Exactly solvable pieces for the mixed-spin (3/2, 1) Heisenberg model on the simplex-decorated CdSO₄ net, J = (1, 1, 1, 1, 1)

Spins 3/2 (A sites) and 1 (B sites) sit on the infinite CdSO₄ net with every site replaced by a fully connected group of sites, one for each of its bonds. Its 3D cell has eight sites (A1 to A4, B1 to B4), and A2(1,0,0) is A2 shifted by (1,0,0) cells. Each cell's 16 bonds form five symmetry classes:
class 1, J₁ = 1: A1–B1, A1–B2, A2–B1, A2–B2, A3–B3, A3–B4, A4–B3, A4–B4 (making squares)
class 2, J₂ = 1: A1–A2, A3–A4 (making dimers)
class 3, J₃ = 1: B1–B2, B3–B4 (making dimers)
class 4, J₄ = 1: A1–A2(1,0,0), A3–A4(0,−1,0) (making dimers)
class 5, J₅ = 1: B1–B3, B2–B4(0,0,1) (making dimers)
H = Σ J Sᵢ·Sⱼ counts each bond once, with ħ = 1. Bound the ground-state energy per site, e.

Decimal bounds are rounded outwards (lower ones down, upper ones up). Gaps and percentages come from the printed numbers.

Let cₖ be the mean of ⟨S·S⟩ over class k. The classes have 1, 1/4, 1/4, 1/4 and 1/4 bonds per site, so e = c₁ + (1/4)c₂ + (1/4)c₃ + (1/4)c₄ + (1/4)c₅. An operator inequality on a small piece, averaged over its symmetry copies, constrains c₁, c₂, c₃, c₄ and c₅ in any state. Minimizing e under such constraints gives a lower bound. A piece's sites are numbered as listed, and a sum of spins shares its letter with its quantum number.

Single bonds allow −5/2 ≤ c₁ ≤ 3/2 for spins 1 and 3/2, −15/4 ≤ c₂, c₄ ≤ 9/4 for spins 3/2 and 3/2 and −2 ≤ c₃, c₅ ≤ 1 for spins 1 and 1, so e ≥ −43/8, with the optimum c = (−5/2, −15/4, −2, −15/4, −2).

Stars.
(a) On the four-arm star {A1, B1, B2, A2, A2(1,0,0)}, K = S₂+S₃+S₄+S₅ and T = S₁+K give S₁·K = (1/2)T(T+1) − (1/2)K(K+1) − 15/8, with minimum −9 at (K, T) = (5, 7/2) (next −15/2 at (4, 5/2), then −6 at (3, 3/2)). Its bonds 1–2, 1–3 (class 1), 1–4 (class 2) and 1–5 (class 4) give 2c₁ + c₂ + c₄ ≥ −9, which the last optimum's −25/2 violates.
(b) On the four-arm star {B1, B2, B3, A1, A2}, K = S₂+S₃+S₄+S₅ and T = S₁+K give S₁·K = (1/2)T(T+1) − (1/2)K(K+1) − 1, with minimum −6 at (K, T) = (5, 4) (next −5 at (4, 3), then −4 at (3, 2)). Its bonds 1–4, 1–5 (class 1), 1–2 (class 3) and 1–3 (class 5) give 2c₁ + c₃ + c₅ ≥ −6, which the last optimum's −9 violates.
By (a) and (b), e = (1/4)(2c₁ + c₂ + c₄) + (1/4)(2c₁ + c₃ + c₅) ≥ −9/4 − 3/2 = −15/4, now at c = (−3/2, −9/4, −1, −15/4, −2).

Simplices.
(c) On the tetrahedron {B1, B2, A1, A2}, T = S₁+S₂+S₃+S₄ gives S₁·S₂ + S₁·S₃ + S₁·S₄ + S₂·S₃ + S₂·S₄ + S₃·S₄ = (1/2)T(T+1) − 23/4, with minimum −23/4 at T = 0 (next −19/4 at 1, then −11/4 at 2). Its bonds 1–3, 1–4, 2–3, 2–4 (class 1), 3–4 (class 2) and 1–2 (class 3) give 4c₁ + c₂ + c₃ ≥ −23/4, which the last optimum's −37/4 violates.
By c₄ ≥ −15/4, c₅ ≥ −2 and (c), e = (1/4)c₄ + (1/4)c₅ + (1/4)(4c₁ + c₂ + c₃) ≥ −15/16 − 1/2 − 23/16 = −23/8, now at c = (−9/8, −9/4, 1, −15/4, −2).

Complete multipartite pieces gain nothing, as c = (−9/8, −9/4, 1, −15/4, −2) still satisfies both inequalities kept for these pieces: 4c₁ ≥ −8, from equal weights on the square {B1, B2, A1, A2} (opposite corners first); and 2c₁ + c₂ + c₃ ≥ −35/4, from equal weights on the square {B1, A1, B2, A2} (opposite corners first).

Pieces with weighted inner bonds.
(d) On the 5-site piece {B1, B3, B2, A1, A2}, K = S₃+S₄+S₅, L = S₂+K and T = S₁+L give 2S₁·L + S₃·S₄ + S₃·S₅ + S₄·S₅ = T(T+1) − L(L+1) + (1/2)K(K+1) − 27/4, with minimum −39/4 at (K, L, T) = (1, 2, 1) and (2, 3, 2) (next −35/4 at (0, 1, 0) and (3, 4, 3)). Its bonds 1–4, 1–5, 3–4, 3–5 (class 1), 4–5 (class 2), 1–3 (class 3) and 1–2 (class 5), counted with their weights, give 6c₁ + c₂ + 2c₃ + 2c₅ ≥ −39/4, which the last optimum's −11 violates.
(e) On the 5-site piece {A1, A2(1,0,0), B1, B2, A2}, K = S₃+S₄+S₅, L = S₂+K and T = S₁+L give 5S₁·L + 3(S₃·S₄ + S₃·S₅ + S₄·S₅) = (5/2)T(T+1) − (5/2)L(L+1) + (3/2)K(K+1) − 21, with minimum −36 at (K, L, T) = (3/2, 3, 3/2) and (5/2, 4, 5/2) (next −33 at (1/2, 2, 1/2) and (7/2, 5, 7/2)). Its bonds 1–3, 1–4, 3–5, 4–5 (class 1), 1–5 (class 2), 3–4 (class 3) and 1–2 (class 4), counted with their weights, give 16c₁ + 5c₂ + 3c₃ + 5c₄ ≥ −36, which the last optimum's −45 violates.
By c₄ ≥ −15/4, c₅ ≥ −2, (d) and (e), e = (1/14)c₄ + (3/28)c₅ + (1/14)(6c₁ + c₂ + 2c₃ + 2c₅) + (1/28)(16c₁ + 5c₂ + 3c₃ + 5c₄) ≥ −15/56 − 3/14 − 39/56 − 9/7 = −69/28, now at c = (−9/28, −51/28, −1, −15/4, −2).

Trial states give upper bounds.
Put A2, A4, B2 and B3 down and A1, A3, B1 and B4 up in every cell. Then 4 of 8, 2 of 2, 2 of 2, 2 of 2 and 2 of 2 bonds are antiparallel, so c = (0, −9/4, −1, −9/4, −1) and e ≤ −13/8 = −1.625.
On each antiparallel bond, with i up and j down, now apply exp(−2iθ SˣᵢSʸⱼ), and write s = sin θ, u = cos θ. These gates commute, and a partner of spin S shortens a site's mean spin by u^(2S). Summing 2S over a site's partners gives m = 8 (A1, A2, A3, A4) and 7 (B1, B2, B3, B4). With g = uᵐ⁻¹, a gated bond's ⟨S·S⟩ is multiplied by gᵢgⱼ + s(gᵢ + gⱼ), and any other's by u^(2S) for each partner that its ends don't share:
  c₁ = (3/4)u⁵ − (3/4)u¹³ − (3/4)su⁶ − (3/4)su⁷
  c₂ = −(9/4)u¹⁴ − (9/2)su⁷
  c₃ = −u¹² − 2su⁶
  c₄ = −(9/4)u¹⁴ − (9/2)su⁷
  c₅ = −u¹² − 2su⁶
At s = 0.15, c ≈ (−0.147316, −2.541990, −1.152572, −2.541990, −1.152572) and e ≤ −1.9945.
Or isolate the two-arm stars {A1, B2, A2(1,0,0)} and {A3, B4, A4(0,−1,0)} and the bond {B1, B3}, repeated in every cell. Rotation-averaged ground states make all other bonds vanish. On {A1, B2, A2(1,0,0)}, K = S₂+S₃ and T = S₁+K give S₁·K = (1/2)T(T+1) − (1/2)K(K+1) − 15/8, with minimum −21/4 at (K, T) = (5/2, 1). So e ≤ (−2 × 21/4 − 2)/8 = −25/16 = −1.5625.

Each row keeps the pieces above it, except in the last column. Gaps run from the exact fractions above to the −1.9945 of the gated state, relative to its magnitude.
pieces added | inequalities kept for these pieces (the strongest for each left side) | e ≥ | gap | e ≥ from these and single bonds
single bonds | 10 | −5.3750 | 169% | −5.3750
stars | 15 | −3.7500 | 88% | −3.7500
simplices | 3 | −2.8750 | 44% | −2.8750
complete multipartite pieces | 2 | −2.8750 | 44% | −4.6250
pieces with weighted inner bonds | 125 | −2.4643 | 24% | −2.4643
The last column also rests on:
  for complete multipartite pieces, e = (1/4)c₄ + (1/4)c₅ + (1/8)(4c₁) + (1/4)(2c₁ + c₂ + c₃) ≥ −15/16 − 1/2 − 1 − 35/16 = −37/8
Of the inequalities kept in all rows together, 138 aren't printed above, as no bound in the table needs them.

So −2.4643 ≤ e ≤ −1.9945. The gated state leaves slack 1.2080 in c₄ ≥ −15/4, 0.8474 in c₅ ≥ −2, 1.7138 in (d) and 4.7653 in (e). Multiplied by 1/14, 3/28, 1/14 and 1/28, that is 18.4%, 19.3%, 26.1% and 36.2% of the gap of 0.4698. With e ≤ −1.9945, single bonds and the lettered inequalities force −2.250 ≤ c₁ ≤ 0.881; c₄ ≤ −0.478.

Varying J₅ alone also uses:
  4c₁ + c₂ + c₃ + c₄ ≥ −8, from weights 1 (1–2, 1–3, 1–4, 1–5, 3–4, 3–5, 4–5) on the 5-site piece {A1, A2(1,0,0), B1, B2, A2}
The bound is then a broken line:
J₅ | optimal c | e ≥
0 to 4/7 | (−3/8, −3/2, −5/4, −15/4, −7/4) | −2 − (7/16)J₅
4/7 to 2 | (−9/28, −51/28, −1, −15/4, −2) | −55/28 − (1/2)J₅